Bound states of a network with eleven attractive vertices and four leads

The wires are AB, AJ, BC, CE, EM, GH, KL, LN of length 1; AE, CD, CF, DG, FI, FN, HK, IJ, LM of length 2. Half-infinite leads start at A, B and F (two of them). A continuous ψ has the energy ∫ψ′² + Σαψ(vertex)², with α = −3 at A, C, D, G, H, I and N; α = −2 at E, K, L and M; α = 0 at B and F; α = 2 at J. Count the levels λ = −κ² below the continuum, and bound them.

Bounds on λ and κ are rounded outwards (lower ones down, upper ones up), and for the supersolution κ coth κℓ is rounded down and κ/sinh κℓ up. Percentages and factors come from the printed bounds, and are rounded up.

For given vertex values, named after the vertices, the least energy is approached with ψ linear on the wires and nearly constant on the leads:

−A²/2 + 2B² − 2D² + E²/2 + 3F²/2 − 3G²/2 − 3H²/2 − 2I² + 7J²/2 − K²/2 + L²/2 − M²/2 − 3N²/2 − 2AB − AE − 2AJ − 2BC − CD − 2CE − CF − DG − 2EM − FI − FN − 2GH − HK − IJ − 2KL − LM − 2LN
= 2(B − A/2 − C/2)² − 2(D + C/4 + G/4)² − (11/8)(G − C/11 + 8H/11)² − (17/22)(H + 2C/17 + 11K/17)² − 2(I + F/4 + J/4)² + (29/8)(J − 8A/29 + F/29)² − (3/17)(K − C/3 + 17L/3)² − (1/2)(M + 2E + L)² − (3/2)(N + F/3 + 2L/3)² − (37/29)(A + 29C/74 + 29E/74 − F/37)² − (61/444)(C + 357E/61 + 228F/61 + 148L/61)² + (903/122)(E + 365F/903 + 120L/301)² + (752/301)(F + 349L/2256)² + (46739/6768)L².

With nine negative squares, there are exactly nine negative levels.

Cutting every wire at its midpoint lowers all levels, and forcing ψ = 0 at a vertex's neighbours raises the lowest. Either way, each attractive vertex is left at the centre of a star, whose κ solves one equation.

vertex | cut star | pinned star
A | κ[1 + 2 tanh(κ/2) + tanh(κ)] = 3, κ ≤ 1.08 | κ[1 + 2 coth(κ) + coth(2κ)] = 3, κ ≥ 0.344
C | κ[2 tanh(κ/2) + 2 tanh(κ)] = 3, κ ≤ 1.133 | unbound: Σ1/ℓ = 3 ≥ 3
D, I | κ[2 tanh(κ)] = 3, κ ≤ 1.622 | κ[2 coth(2κ)] = 3, κ ≥ 1.49
E, L | κ[2 tanh(κ/2) + tanh(κ)] = 2, κ ≤ 1.107 | unbound: Σ1/ℓ = 5/2 ≥ 2
G, H, N | κ[tanh(κ/2) + tanh(κ)] = 3, κ ≤ 1.803 | κ[coth(κ) + coth(2κ)] = 3, κ ≥ 1.4
K, M | κ[tanh(κ/2) + tanh(κ)] = 2, κ ≤ 1.362 | κ[coth(κ) + coth(2κ)] = 2, κ ≥ 0.742

So −3.26 ≤ λ₁ ≤ −2.22.

For given vertex values, the least energy plus κ²∫ψ² is a quadratic form. Its matrix Q has the diagonal α + κ×(leads) + Σκ coth κℓ and the off-diagonals −κ/sinh κℓ. At κ = 1.77, (κ coth κℓ, κ/sinh κℓ) is (1.875, 0.621) for ℓ = 1; (1.772, 0.103) for ℓ = 2. Rounded down and applied to (1, 1, 1, 4, 1, 1, 20, 20, 1, 1, 2, 1, 1, 2), Q gives

A: 4.292×1 − 0.621×(1 + 1) − 0.103×1 = 2.947
B: 5.520×1 − 0.621×(1 + 1) = 4.278
C: 4.294×1 − 0.621×(1 + 1) − 0.103×(4 + 1) = 2.537
D: 0.544×4 − 0.103×(1 + 20) = 0.013
E: 3.522×1 − 0.103×1 − 0.621×(1 + 1) = 2.177
F: 8.856×1 − 0.103×(1 + 1 + 2) = 8.444
G: 0.647×20 − 0.103×4 − 0.621×20 = 0.108
H: 0.647×20 − 0.621×20 − 0.103×2 = 0.314
I: 0.544×1 − 0.103×(1 + 1) = 0.338
J: 5.647×1 − 0.621×1 − 0.103×1 = 4.923
K: 1.647×2 − 0.103×20 − 0.621×1 = 0.613
L: 3.522×1 − 0.621×(2 + 2) − 0.103×1 = 0.935
M: 1.647×1 − 0.621×1 − 0.103×1 = 0.923
N: 0.647×2 − 0.103×1 − 0.621×1 = 0.57

Such a positive vector with no negative row (a supersolution) makes Q positive semidefinite, so λ₁ ≥ −3.1329. In general Q has one negative pivot for each level below −κ². Take the pivots from A to N.

At κ = 1.764 they are 4.27, 5.41, 4.20, 0.532, 3.41, 8.83, 0.618, 0.0096, 0.533, 5.53, 0.517, 2.76, 1.52, 0.495, and at 1.763 the negative one is K's −0.46, so −3.1117 ≤ λ₁ ≤ −3.1081.
At κ = 1.522 they are 3.40, 4.73, 3.30, 0.051, 2.70, 7.62, −0.210, 2.52, 0.055, 4.67, 1.19, 2.47, 1.02, 0.0016, and at 1.521 the negative ones are G's −0.23 and N's −0.00062, so −2.3165 ≤ λ₂ ≤ −2.3134.
At κ = 1.497 they are 3.31, 4.66, 3.21, 0.0020, 2.10, 7.47, −14.0, 0.195, 0.0060, 1.26, 1.04, 2.34, 0.955, −0.063, and at 1.496 the negative ones are E's −21, J's −0.55 and N's −0.043, so −2.2411 ≤ λ₃ ≤ −2.2380.
At κ = 1.493 they are 3.30, 4.65, 3.20, −0.0059, 2.83, 7.49, 3.77, 0.020, −0.0018, 17.6, 0.010, −47.3, 1.30, 0.079, and at 1.492 the negative ones are D's −0.0079, H's −0.021, I's −0.0037 and N's −0.050, so −2.2291 ≤ λ₄ ≤ −2.2260.
At κ = 1.102 they are 1.98, 3.51, 1.82, −0.775, 1.47, 5.55, −0.418, 1.12, −0.753, 4.19, 0.451, 0.377, −0.142, 0.025, and at 1.101 the negative ones are D's −0.78, G's −0.42, I's −0.75, M's −0.15 and N's −0.028, so −1.2145 ≤ λ₅ ≤ −1.2122.
At κ = 1.001 they are 1.67, 3.19, 1.48, −0.975, 1.11, 5.05, −0.572, 0.616, −0.939, 3.89, 0.229, −1.50, −0.227, 0.0032, and at 1 the negative ones are D's −0.98, G's −0.57, I's −0.94, L's −1.5, M's −0.23 and N's −0.022, so −1.0021 ≤ λ₆ ≤ −1.0000.
At κ = 0.715 they are 0.847, 2.05, 0.520, −1.65, −1.06, 4.02, −0.927, −0.121, −1.43, 4.15, 1.01, 0.295, −0.917, 0.0076, and at 0.714 the negative ones are D's −1.7, E's −1.1, G's −0.93, H's −0.12, I's −1.4, M's −0.99 and N's −0.049, so −0.5113 ≤ λ₇ ≤ −0.5097.
At κ = 0.611 they are 0.581, 1.33, 0.033, −6.21, −14.1, 3.44, −1.05, −0.308, −1.59, 3.19, 0.347, −1.58, −0.145, 0.050, and at 0.61 the negative ones are D's −7.4, E's −15, G's −1.0, H's −0.31, I's −1.6, L's −1.6, M's −0.15 and N's −0.016, so −0.3734 ≤ λ₈ ≤ −0.3721.
At κ = 0.335 they are −0.018, 55.7, 0.202, −2.92, 0.258, −0.670, −0.590, 0.243, −4.27, −273, −0.040, 24.9, −0.043, 0.021, and at 0.334 the negative ones are A's −0.020, D's −2.9, F's −0.93, G's −0.74, H's −0.088, J's −975, K's −0.041, M's −0.052 and N's −0.25, so −0.11223 ≤ λ₉ ≤ −0.11155.

Against those upper bounds, κ² of the deepest cut stars overstates the binding energies by at most 4.6%, 41%, 46%, 19%, a factor of 2.2, 86%, a factor of 3.7, a factor of 3.5 and a factor of 11, and the supersolution, with κ set just above the numerical ground state's, overstates the first by at most 0.80%.